The mixture A₁₀B₆ in a two-dimensional trap, with Gaussian forces

Ten bosons A of mass 6 and six bosons B of mass 1 move in ℝ², each with p²/2m + ½mx² (ħ = ω = 1). A pair at distance r has V = 0 for AA, V = 0.2 exp(−r²) for AB and V = 0.2 exp(−r²) for BB. E is the ground-state energy.

Bounds, including those on the pairs' levels, are rounded outwards (lower ones down, upper ones up). The gap and percentages come from the printed numbers.

The total mass is 60 + 6 = 66. Post's identity makes H − 1 a sum of pair terms ½wp² + ½kr² + V, with k = mm′/66 and w = (m + m′)²/(66mm′). Bazley's projection certifies their levels.
pair | number | k | w | √(wk) | first order | level ≥
AA | 45 | 6/11 | 2/33 | 0.1818 | 0.1818 + 0 | 0.1818
AB | 60 | 1/11 | 49/396 | 0.1061 | 0.1061 + 0.0923 | 0.1838
BB | 15 | 1/66 | 2/33 | 0.03030 | 0.0303 + 0.0667 | 0.0648
So E ≥ 1 + 45 × 0.1818 + 60 × 0.1838 + 15 × 0.0648 = 21.1810.

The internal kinetic energy of A₁₀ and B₆ can be reshared, since any normalized mix of pᵢ − P/N, pⱼ − P′/N′ and two species' relative momentum is conjugate to r, with P and P′ their total momenta. A share s from N bosons of total mass M gives like pairs w = 4s/M, and n unlike pairs √w = Σ√(s(N − 1)²/Mn) + √((M + M′)²/66MM′n). A gives 0.956 (was 10/11) to AA and 0.044 (was 1/11) to AB; B gives 0.87 (was 10/11) to AB and 0.13 (was 1/11) to BB (0.23 s to optimize).
pair | w, rounded down | √(wk) | first order | level ≥
AA | 0.956 × 1/15 ≥ 0.063733 | 0.1864 | 0.1864 + 0 | 0.1864
AB | [√(0.044 × 9/400) + √(0.87 × 5/72) + √(11/3600)]² ≥ 0.11058 | 0.1003 | 0.1003 + 0.0951 | 0.1798
BB | 0.13 × 2/3 ≥ 0.086666 | 0.03624 | 0.0362 + 0.0590 | 0.0698
Now E ≥ 1 + 45 × 0.1864 + 60 × 0.1798 + 15 × 0.0698 = 21.2230.

From above take exp(−½Σar²), with a = 0.55 for AA, 0.06 for AB and −0.0002 for BB. A pair has ⟨r²⟩ = R and ⟨exp(−r²)⟩ = (1 + R)^(−1), where R is its resistance in a network of conductances a. Modes within A have stiffness 10 × 0.55 + 6 × 0.06 = 5.86 and within B have stiffness 10 × 0.06 − 6 × 0.0002 = 0.5988. Energies are rounded up.
pair | R | (1/2)a(1/m + 1/m′) | (1/2)kR | ⟨V⟩ | all such pairs
AA | 2/5.86 ≈ 0.3413 | 0.09167 | 0.09309 | 0 | 8.31420
AB | (9/10)/5.86 + (5/6)/0.5988 + 1/3.600 ≈ 1.823 | 0.03500 | 0.08287 | 0.07085 | 11.32320
BB | 2/0.5988 ≈ 3.340 | −0.00020 | 0.02531 | 0.04609 | 1.06800
With the centre of mass, E ≤ 21.7054.

So 21.2230 ≤ E ≤ 21.7054. The gap 0.4824 is 9.8% of the trial state's Σ|⟨V⟩| = 4.94, and resharing closed 8% of Post's. Gaussians of the unrounded widths overshoot the reshared levels by totals of 0.0027 for AA, 0.2549 for AB and 0.2186 for BB, leaving 0.0062 for the trial state's extra kinetic energy and rounding.

Changing only AB gives:
V for AB | A's share to AB | Post | reshared | upper
−0.2 exp(−r²) | 0.187 | 10.237 | 10.381 | 11.153
0.1 exp(−r²) | 0.06 | 19.069 | 19.081 | 19.456
0.4 exp(−r²) | 0.047 | 24.199 | 24.244 | 25.600